Consistent marginals for the spin-(1, ½) compass–Heisenberg comb with single-ion anisotropy

Each cell n ∈ ℤ has spins aₙ and bₙ of lengths 1 and ½ (ħ = 1), and

H = Σₙ [aₙ·aₙ₊₁ + aˣₙaˣₙ₊₁ + 1.5 aₙ·bₙ + aᶻₙbᶻₙ + 2 (aᶻₙ)²].

Bound the ground-state energy per cell, e, by requiring a cluster's density matrix to look translation invariant.

Gaps and percentages come from the printed, rounded numbers, unless stated otherwise.

On the consecutive sites a₁, b₁, a₂, sharing each term equally among its copies gives

K = a₁·a₂ + aˣ₁aˣ₂ + (3/2) a₁·b₁ + aᶻ₁bᶻ₁ + (aᶻ₁)² + (aᶻ₂)²,

whose translates add up to H. The sectors of K begin at −2.73134 for even parity of the number of steps down from all spins up and −2.73134 for odd. So e ≥ −2.7314 (bounds are verified and rounded outwards). Averaged over translations, the true state has the same reduced density matrix (marginal) on a₁ and a₂, and minimizing ⟨K⟩ under that condition raises the bound to −2.6831. To see what matters, each row below requires one more operator to have the same mean on all its copies in the cluster. Each was picked for its gain and simplicity, from up to 13 tried at that step.

operator | copies' means in the previous optimal density matrix | e ≥ | part of the full gain so far
(aᶻₙ)² | 0.53, 0.42 | −2.6988 | 67%
(aˣₙ)² | 0.822, 0.866 | −2.6831 | 100%

The multipliers of these conditions add terms that cancel between translates. Rounded, they give the certificate

K′ = a₁·a₂ + aˣ₁aˣ₂ + 1.5 a₁·b₁ + aᶻ₁bᶻ₁ + 1.5 (aᶻ₁)² + 0.5 (aᶻ₂)² − 0.75 (aˣ₁)² + 0.75 (aˣ₂)².

The sectors of K′ begin at −2.68423 for even parity and −2.68423 for odd. So e ≥ −2.6843. The last row's −2.6831 uses the multipliers before rounding, in a separate certificate.

On a₁…a₃, equal shares give −2.547, and equal marginals on a₁b₁a₂ and a₂b₂a₃ give −2.353.

operator | copies' means in the previous optimal density matrix | e ≥ | part of the full gain so far | lost if only this row is dropped (from unrounded values)
(aᶻₙ)² | 0.50, 0.50, 0.27 | −2.454 | 48% | 32%
aˣₙaˣₙ₊₁ | −0.73, −0.84 | −2.404 | 74% | 2%
bˣₙaˣₙ₊₁ | 0.347, 0.378 | −2.392 | 80% | 13%
aˣₙbˣₙ | −0.433, −0.403 | −2.378 | 87% | 7%
(aˣₙ)² | 0.881, 0.891, 0.935 | −2.373 | 90% | 6%
aₙ·aₙ₊₁ | −1.102, −1.176 | −2.368 | 92% | 2%
bʸₙaʸₙ₊₁ | 0.079, 0.102 | −2.367 | 93% | 0.8%

Rounded, the multipliers of these conditions give

K″ = 0.6 a₁·a₂ + 0.4 a₂·a₃ + aˣ₂aˣ₃ + 0.75 a₁·b₁ + 0.75 a₂·b₂ + 0.5 aᶻ₁bᶻ₁ + 0.5 aᶻ₂bᶻ₂ + 0.1 (aᶻ₁)² + 1.9 (aᶻ₂)² − 1.6 bˣ₁aˣ₂ + 1.6 bˣ₂aˣ₃ − 1.6 aˣ₁bˣ₁ + 1.6 aˣ₂bˣ₂ − 0.9 (aˣ₁)² + 0.6 (aˣ₂)² + 0.3 (aˣ₃)² − 0.1 bʸ₁aʸ₂ + 0.1 bʸ₂aʸ₃.

The sectors of K″ begin at −2.372 for even parity and −2.361 for odd. So e ≥ −2.372. The last row's −2.367 uses the multipliers before rounding, and the full −2.353 uses all the conditions, in separate certificates.

Matrix-product states of bond dimension χ give e ≤ −2.270 (χ = 2), −2.292 (χ = 4) and −2.294 (χ = 8 to 32). The best product state found has −1.855, so the correlation energy is about 0.439. The table's three lower bounds impose no condition, equal means for the terms of H, and equal marginals. The gap from the third to −2.294 is given relative to the correlation energy.

best cluster tried of each length | states | no condition | terms of H | marginals | gap | time
a₁b₁a₂ | 18 | −2.7314 | −2.6988 | −2.6831 | 89% | 0.4 s
a₁…b₂ | 36 | −2.6831 | −2.6831 | −2.6831 | 89% | 0.03 s
a₁…a₃ | 108 | −2.547 | −2.398 | −2.353 | 13% | 0.08 s
a₁…b₃ | 216 | −2.392 | −2.361 | −2.333 | 8.9% | 0.4 s
b₁…b₄ | 432 | −2.392 | −2.361 | −2.317 | 5.2% | 3 s

Hence −2.317 ≤ e ≤ −2.294. The lower bound comes from the marginals on b₁…b₄, by a separate certificate that is not printed. On b₁…b₄, operators outside H close 66% of the gap left at −2.361.

uncertified mean | optimum on 3 spins | on 7 | trial state
aₙ·aₙ₊₁ | −1.473 | −1.090 | −1.062
aˣₙaˣₙ₊₁ | −0.717 | −0.780 | −0.811
aₙ·bₙ | −0.850 | −0.795 | −0.779
aᶻₙbᶻₙ | −0.206 | −0.158 | −0.148
(aᶻₙ)² | 0.494 | 0.453 | 0.447
(aˣₙ)² | 0.829 | 0.901 | 0.917

The optimum has entropy 1.00 bits on a₁b₁a₂ but 1.46 on a₁, a drop that no translation-invariant state can have. On b₁…b₄ the drop is 0.28 bits.

With coefficient g on O = (aᶻₙ)², equal marginals within a₁…b₃ and freshly optimized trial states with χ ≤ 16 give:

g | e ≥ | e ≤ | product state | gap | ⟨O⟩ at the optimum | in the trial state
0.5 | −3.104 | −3.038 | −2.507 | 12% | 0.574 | 0.547
1 | −2.828 | −2.774 | −2.276 | 11% | 0.532 | 0.512
2 | −2.333 | −2.294 | −1.855 | 8.9% | 0.459 | 0.447
3 | −1.907 | −1.878 | −1.486 | 7.4% | 0.393 | 0.386
4 | −1.551 | −1.523 | −1.168 | 7.9% | 0.322 | 0.325